The order of the levels of a charge screened by an exponential cloud

In the continuum in three dimensions, H = −½∇² + V(r) in atomic units, with V(r) = −(1/r + 0.005)e^(−0.01r). A level's label starts with its number of radial nodes plus ℓ + 1. In what order do the lowest levels come, and how short a proof does each step have?

Bounds are rounded outwards (lower ones down, upper ones up), and each staircase's heights away from the curve that it bounds, sometimes with an extra margin. Gaps between levels come from the printed numbers.

At a fixed energy ε, w = √r times the radial function obeys w″ = Qw in the variable ln r, with Q = (ℓ + ½)² + 2r²(V − ε). By Sturm's theorem its zeros count the sector's levels below ε, and raising Q can only remove zeros. So a staircase above Q can prove that one level is below ε, and a staircase below Q that the next is above. The table lists consecutive levels from a validated integration, with the running number of states, not counting spin. It then gives the gap to the next level, between the middles of their intervals and relative to the lower one's binding energy, a separating ε, and the fewest steps found for the two staircases, with at most 60 each and round radii.

level | E between | states | gap | ε | steps
1s | −0.4951 and −0.4950 | 1 | 76% | −0.23 | 5 + 4
2s | −0.12000337 and −0.12000336 | 2 | 0.00079% | – | none found
2p | −0.12000242 and −0.12000241 | 5 | 58% | −0.09 | 7 + 6
3s | −0.05057145 and −0.05057144 | 6 | 0.0040% | – | none found
3p | −0.05056944 and −0.05056943 | 9 | 0.0080% | – | none found
3d | −0.05056538 and −0.05056537 | 14 | 48% | −0.043 | 8 + 7
4s | −0.02629692 and −0.02629691 | 15 | 0.013% | – | none found
4p | −0.02629363 and −0.02629362 | 18 | 0.025% | – | none found
4d | −0.02628701 and −0.02628700 | 23 | – | – | –

On a step of height ±k², let a be k times its length in ln r. Then y = w′/w becomes k(y + k tanh a)/(k + y tanh a) for +k², and k(y − k tan a)/(k + y tan a) for −k². A finite first step starts w at y = k, and the last step adds a zero if it's entered with y < −k. A wall is an infinitely high step, which starts w at zero or ends the count. Each row gives the radius where a step ends, its height (proved in interval arithmetic), a, the new y and the zeros so far. The proof itself uses unrounded a and y.

For 1s < −0.23, Q = 0.25 + 0.46r² + (−2r − 0.01r²)e^(−0.01r), and a staircase above Q must give at least one zero:
r | height | a | y | zeros
0.38 | 0.26 | – | 0.5099 | 0
0.91 | −0.44 | 0.5793 | 0.05058 | 0
3.3 | −1.18 | 1.399 | −4.905 | 0
6.3 | 6.31 | 1.624 | 3.199 | 1
∞ | wall | – | – | 1

For 2s > −0.23, Q = 0.25 + 0.46r² + (−2r − 0.01r²)e^(−0.01r), and a staircase below Q must give at most one zero:
r | height | a | y | zeros
0.105 | 0.04 | – | 0.2000 | 0
0.44 | −0.54 | 1.053 | −0.7375 | 0
5.2 | −1.88 | 3.386 | −1.247 | 1
∞ | 2.55 | – | k ≈ 1.597 | 1

For 2p < −0.09, Q = 2.25 + 0.18r² + (−2r − 0.01r²)e^(−0.01r), and a staircase above Q must give at least one zero:
r | height | a | y | zeros
1.25 | 2.26 | – | 1.503 | 0
2.2 | 0.05 | 0.1264 | 0.8299 | 0
3.3 | −1.23 | 0.4497 | 0.2164 | 0
7.2 | −2.28 | 1.178 | −2.547 | 0
9.4 | 0.24 | 0.1306 | −7.647 | 0
15 | 15 | 1.810 | 4.563 | 1
∞ | wall | – | – | 1

For 3s > −0.09, Q = 0.25 + 0.18r² + (−2r − 0.01r²)e^(−0.01r), and a staircase below Q must give at most two zeros:
r | height | a | y | zeros
0.09 | 0.07 | – | 0.2646 | 0
0.245 | −0.23 | 0.4803 | 0.01144 | 0
0.48 | −0.67 | 0.5505 | −0.4868 | 0
0.92 | −1.43 | 0.7780 | −2.780 | 0
11 | −5.02 | 5.559 | −0.3815 | 2
∞ | 1.23 | – | k ≈ 1.109 | 2

For 3d < −0.043, Q = 6.25 + 0.086r² + (−2r − 0.01r²)e^(−0.01r), and a staircase above Q must give at least one zero:
r | height | a | y | zeros
3.4 | 6.26 | – | 2.502 | 0
5.4 | 0.56 | 0.3462 | 1.302 | 0
7.3 | −1.75 | 0.3988 | 0.5262 | 0
13.5 | −3.23 | 1.105 | −1.927 | 0
16.5 | −0.62 | 0.1580 | −3.364 | 0
20.5 | 5.57 | 0.5123 | −6.867 | 0
31 | 36.38 | 2.494 | 7.451 | 1
∞ | wall | – | – | 1

For 4s > −0.043, Q = 0.25 + 0.086r² + (−2r − 0.01r²)e^(−0.01r), and a staircase below Q must give at most three zeros:
r | height | a | y | zeros
0.073 | 0.1 | – | 0.3162 | 0
0.27 | −0.3 | 0.7164 | −0.1069 | 0
0.64 | −1 | 0.8630 | −1.458 | 0
2.8 | −4.6 | 3.165 | −1.534 | 1
18 | −10.2 | 5.943 | −0.3442 | 3
23 | −4.7 | 0.5314 | −1.785 | 3
∞ | 4.9 | – | k ≈ 2.214 | 3